LiB⁷⁺ at a bond length of 0.8: a moment bootstrap for the energy, and which identities to add

An electron moves around two fixed nuclei on the z axis: A, of charge 5, at z = −0.4, and B, of charge 3, at z = 0.4. The boron nucleus is A, not B. The electron's distances are a from A and b from B. E is the ground-state energy. In atomic units, without the constant Coulomb energy between A and B,
  H = −∇²/2 + V, with V = −5/a − 3/b.
A large variational calculation gives E ≈ −16.3739 (computed), and the continuum starts at 0. The task is to prove a lower bound without a basis set.

Use the prolate spheroidal coordinates λ = 5(a + b)/4 and μ = 5(a − b)/4, and let p = λ² − μ², so that λ ≥ 1, −1 ≤ μ ≤ 1 and V = 5μ/p − 20λ/p. The lowest state is unique and has no nodes, so it is a function of λ and μ. With Δ = ∇²,
  |∇λ|² = 25(λ² − 1)/(4p), |∇μ|² = 25(1 − μ²)/(4p), ∇λ·∇μ = 0, Δλ = 25λ/(2p), Δμ = −25μ/(2p).

Let ψ be the lowest state, ⟨X⟩ the mean of X with weight |ψ|², and g = ∇ ln ψ. For any function f, ⟨f(H − E)⟩ = 0, which after integrating by parts reads
  ⟨f|g|²/2 + f(V − E) − Δf/4⟩ = 0.
For any vector field Y, integrating by parts gives
  ⟨Y·g + div Y/2⟩ = 0,
where div(h∇v) = ∇h·∇v + hΔv. Here Y and ∇f must stay bounded near the charges, have no jumps, and grow at most like a power, so that no boundary term is left. The bootstrap keeps a few of these identities, forgets that they come from a wave function, and allows any probability distribution of the configuration and of g that satisfies them. The bound is the lowest energy of any allowed distribution. An identity that this distribution already satisfies can't improve it alone. One that it violates may not either, if other distributions tie with it. To prove a bound, add the identities with multipliers, so that f and Y become sums. Completing the square in g gives
  ⟨f(V − E) − Δf/4 + div Y/2 − |Y|²/(2f)⟩ ≤ 0, provided that f ≥ 0.
So if the function in these brackets is nowhere negative with E₀ in place of E, then (E − E₀)⟨f⟩ ≥ 0, and E ≥ E₀. “Proved” means that this was verified rigorously for all configurations by Bernstein subdivision. Proved bounds are rounded down, and the gaps and their percentages come from the bounds and E as printed. Limits are for ε → 0⁺, and a vanishing probability can still add to a mean that is large there. The distributions are rounded, so they meet even the kept identities only to within about 3% of their terms.

Each round scans a list of 29 simple identities for single additions, taking each f with its matching Y. It also looks for groups, by adding all the identities up to some degree and, if they gain, dropping the least useful in turn. It sets aside additions that gain too little, are numerically doubtful, or would bring more than 6 new identities or 17 in all. Of the rest it keeps the one with the largest estimate of ln(old gap/new gap)/(n + 1), even if another has a better bound. Here n is the number of identities added, and the gap is to the computed E. Any other additions shown are picked afterwards, and only if their bounds are worse and don't nearly tie. The tests on the distributions also come afterwards, and play no part in the choice.

Start with (1) and (2):
  (1) f = 1: ⟨|g|²⟩/2 + 5⟨μ/p⟩ − 20⟨λ/p⟩ − E = 0.
  (2) Y = ∇λ: ⟨∇λ·g⟩ + 25⟨λ/p⟩/4 = 0.
With f = 1 and Y = 4∇λ, E ≥ −50 is proved, which leaves a gap of 34 to the computed E.
The allowed distribution with the lowest energy is about this one (computed), which no wave function has:
  probability 1 at λ = 1/ε + 1, μ = 0 (far away, in the midplane), with g = −4∇λ
  probability 8ε at λ = 1, μ = ε − 1 (at A), with g = −4∇λ

Round 1. Some of the candidate identities, tested on this distribution with E = −50:
  (3) f = λ: ⟨λ|g|²⟩/2 − 25⟨λ/p⟩/8 − 20⟨λ²/p⟩ + 5⟨λμ/p⟩ − E⟨λ⟩ = 0.
    Here the left side tends to +∞.
  (4) Y = λ∇λ: ⟨λ∇λ·g⟩ + 75⟨λ²/p⟩/8 − 25⟨1/p⟩/8 = 0.
    Here the left side tends to −∞.
  (5) Y = μ∇λ: ⟨μ∇λ·g⟩ + 25⟨λμ/p⟩/4 = 0.
    Here the left side is 0 − 25.0 ≈ −25.0.
  (6) Y = μ∇μ: ⟨μ∇μ·g⟩ + 25⟨1/p⟩/8 − 75⟨μ²/p⟩/8 = 0.
    Here the left side is 0 + 12.5 − 37.5 ≈ −25.0.
  (7) Y = ∇μ: ⟨∇μ·g⟩ − 25⟨μ/p⟩/4 = 0.
    Here the left side is 0 + 25.0 ≈ 25.0.
Adding identities to those kept so far would give (computed):
  (3) and (4): E ≥ −48
  (5): no gain (meaning under about 1% of what is left to gain)
  (6): E ≥ −19
  (7): E ≥ −32
Keep (6). With f = 1 and Y = 2.3∇λ − 2μ∇μ, E ≥ −19 is proved, which leaves a gap of 2.6.
The allowed distribution with the lowest energy is about this one (computed), which no wave function has:
  probability 1 at λ = 1.24, μ = −0.8 (0.18 from A), with g = −2.3∇λ − 1.6∇μ

Round 2. Some of the candidate identities, tested on this distribution with E = −19:
  (3) as above.
    Here the left side is 16.3 − 4.3 − 34.3 − 5.5 + 23.6 ≈ −4.2.
  (4) as above.
    Here the left side is −10.7 + 16.1 − 3.5 ≈ 1.9.
  (7) as above.
    Here the left side is −4.01 + 5.57 ≈ 1.56.
Adding identities to those kept so far would give (computed):
  (3) and (4): E ≥ −18.89
  (7): E ≥ −17.61
Keep (7). With f = 1 and Y = 2.2∇λ + (0.9 − 1.13μ)∇μ, E ≥ −17.62 is proved, which leaves a gap of 1.2.
The allowed distribution with the lowest energy is about this one (computed), which no wave function has:
  probability 0.941 at λ = 1.25, μ = −0.79 (0.18 from A), with g = −2.2∇λ − 1.79∇μ
  probability 0.059 at λ = 1.25, μ = 1 (on the axis, 0.10 from B), with g = −2.2∇λ + 0.23∇μ

Round 3. Some of the candidate identities, tested on this distribution with E = −17.62:
  (8) Y = λ∇μ: ⟨λ∇μ·g⟩ − 25⟨λμ/p⟩/4 = 0.
    Here the left side is −5.27 + 5.37 ≈ 0.10.
  (9) Y = μ²∇μ: ⟨μ²∇μ·g⟩ + 25⟨μ/p⟩/4 − 25⟨μ³/p⟩/2 = 0.
    Here the left side is −2.63 − 4.30 + 4.87 ≈ −2.06.
  (10) f = μ: ⟨μ|g|²⟩/2 + 25⟨μ/p⟩/8 − 20⟨λμ/p⟩ + 5⟨μ²/p⟩ − E⟨μ⟩ = 0.
    Here the left side is −8.8 − 2.1 + 17.2 + 3.7 − 12.1 ≈ −2.1.
  (5) as above.
    Here the left side is 5.32 − 5.37 ≈ −0.05.
  (11) f = λμ: ⟨λμ|g|²⟩/2 + 5⟨λμ²/p⟩ − 20⟨λ²μ/p⟩ − E⟨λμ⟩ = 0.
    Here the left side is −11.0 + 4.6 + 21.5 − 15.1 ≈ 0.0.
  (12) Y = λμ∇λ: ⟨λμ∇λ·g⟩ + 75⟨λ²μ/p⟩/8 − 25⟨μ/p⟩/8 = 0.
    Here the left side is 6.6 − 10.1 + 2.1 ≈ −1.4.
Adding identities to those kept so far would give (computed):
  (8): no gain
  (9): E ≥ −16.68
  (5) and (10): E ≥ −16.83
  (11) and (12): no gain
Keep (9). With f = 1 and Y = 2.12∇λ + (1.28 − 1.113μ − 0.48μ²)∇μ, E ≥ −16.69 is proved, which leaves a gap of 0.32.
The allowed distribution with the lowest energy is about this one (computed), which no wave function has:
  probability 0.765 at λ = 1.26, μ = −0.58 (0.27 from A), with g = −2.12∇λ − 1.76∇μ
  probability 0.22 at λ = 1.26, μ = −1 (on the axis, 0.10 from A), with g = −2.12∇λ − 1.91∇μ
  probability 0.015 at λ = 1.26, μ = 1 (on the axis, 0.10 from B), with g = −2.12∇λ + 0.31∇μ

Round 4. Some of the candidate identities, tested on this distribution with E = −16.69:
  (13) Y = μ³∇μ: ⟨μ³∇μ·g⟩ + 75⟨μ²/p⟩/8 − 125⟨μ⁴/p⟩/8 = 0.
    Here the left side is 0.87 + 5.68 − 7.33 ≈ −0.78.
  (10) as above.
    Here the left side is −8.1 − 2.2 + 17.7 + 3.0 − 10.8 ≈ −0.4.
  (5) as above.
    Here the left side is 5.48 − 5.54 ≈ −0.06.
  (11) as above.
    Here the left side is −10.2 + 3.8 + 22.3 − 13.6 ≈ 2.3.
  (12) as above.
    Here the left side is 6.9 − 10.5 + 2.2 ≈ −1.4.
Adding identities to those kept so far would give (computed):
  (13): E ≥ −16.55
  (5) and (10): E ≥ −16.62
  (11) and (12): no gain
Keep (13). With f = 1 and Y = 2.1∇λ + (1.39 − 1.059μ − 0.76μ² − 0.24μ³)∇μ, E ≥ −16.555 is proved, which leaves a gap of 0.18.
The allowed distribution with the lowest energy is about this one (computed), which no wave function has:
  probability 0.527 at λ = 1.27, μ = −0.9 (0.15 from A), with g = −2.1∇λ − 1.9∇μ
  probability 0.43 at λ = 1.27, μ = −0.41 (0.34 from A), with g = −2.1∇λ − 1.71∇μ
  probability 0.043 at λ = 1.26, μ = 0.71 (0.22 from B), with g = −2.1∇λ − 0.17∇μ

Round 5. Some of the candidate identities, tested on this distribution with E = −16.555:
  (10) as above.
    Here the left side is −8.0 − 2.1 + 17.4 + 3.0 − 10.3 ≈ 0.0.
  (5) as above.
    Here the left side is 5.52 − 5.44 ≈ 0.08.
  (3) as above.
    Here the left side is 15.3 − 3.9 − 32.0 − 4.3 + 21.0 ≈ −3.9.
  (8) as above.
    Here the left side is −5.27 + 5.44 ≈ 0.17.
  (4) as above.
    Here the left side is −10.1 + 15.0 − 3.1 ≈ 1.8.
Adding identities to those kept so far would give (computed):
  (5) and (10): no gain
  (3) and (4): E ≥ −16.545
  (3), (4), (5) and (8): E ≥ −16.483
Keep (3), (4), (5) and (8). Leaving one of them out would give, for example (computed):
  (3), (5) and (8) alone: no gain
  (3), (4) and (5) alone: E ≥ −16.542
With f = 1 + 0.697λ and Y = (2.21 + 1.6λ − 0.11μ)∇λ + (0.73 + 1.5λ − 1.957μ − 1.4μ² − 0.44μ³)∇μ, E ≥ −16.486 is proved, which leaves a gap of 0.11.
The allowed distribution with the lowest energy is about this one (computed), which no wave function has:
  probability 0.516 at λ = 1.24, μ = −0.9 (0.14 from A), with g = −2.3∇λ − 1.9∇μ
  probability 0.44 at λ = 1.24, μ = −0.4 (0.34 from A), with g = −2.27∇λ − 1.7∇μ
  probability 0.044 at λ = 1.26, μ = 0.71 (0.22 from B), with g = −2.21∇λ − 0.2∇μ
  probability 0.12ε at λ = 1/ε + 1, μ = 0 (far away, in the midplane), with g = −2.3∇λ − 2.15∇μ

Round 6. Some of the candidate identities, tested on this distribution with E = −16.486:
  (14) Y = μ²∇λ: ⟨μ²∇λ·g⟩ + 25⟨λμ²/p⟩/4 = 0.
    Here the left side is −5.00 + 5.01 ≈ 0.01.
  (15) f = λ²: ⟨λ²|g|²⟩/2 + 25⟨1/p⟩/8 − 75⟨λ²/p⟩/8 − 20⟨λ³/p⟩ + 5⟨λ²μ/p⟩ − E⟨λ²⟩ = 0.
    Here the left side tends to +∞.
  (16) Y = λμ∇μ: ⟨λμ∇μ·g⟩ + 25⟨λ/p⟩/8 − 75⟨λμ²/p⟩/8 = 0.
    Here the left side is 3.18 + 4.15 − 7.51 ≈ −0.18.
  (17) Y = λ²∇λ: ⟨λ²∇λ·g⟩ + 25⟨λ³/p⟩/2 − 25⟨λ/p⟩/4 = 0.
    Here the left side tends to −∞.
  (10) as above.
    Here the left side is −8.9 − 2.3 + 18.3 + 3.2 − 10.0 ≈ 0.3.
Adding identities to those kept so far would give (computed):
  (14): no gain
  (16): no gain
  (15) and (17): E ≥ −16.403
  (10): no gain
Keep (15) and (17). Leaving one of them out would give, for example (computed):
  (15) alone: E ≥ −16.406
With f = 1 − 0.021λ + 0.007λ² and Y = (1.9491 + 0.12λ + 0.001μ − 0.016λ²)∇λ + (1.375 − 0.006λ − 1.023μ − 0.73μ² − 0.23μ³)∇μ, E ≥ −16.404 is proved, which leaves a gap of 0.030.
One more round was tried, but did not end in a better proved bound.

With 12 identities, the gap is 0.090% of the first one, and 0.18% of the binding energy.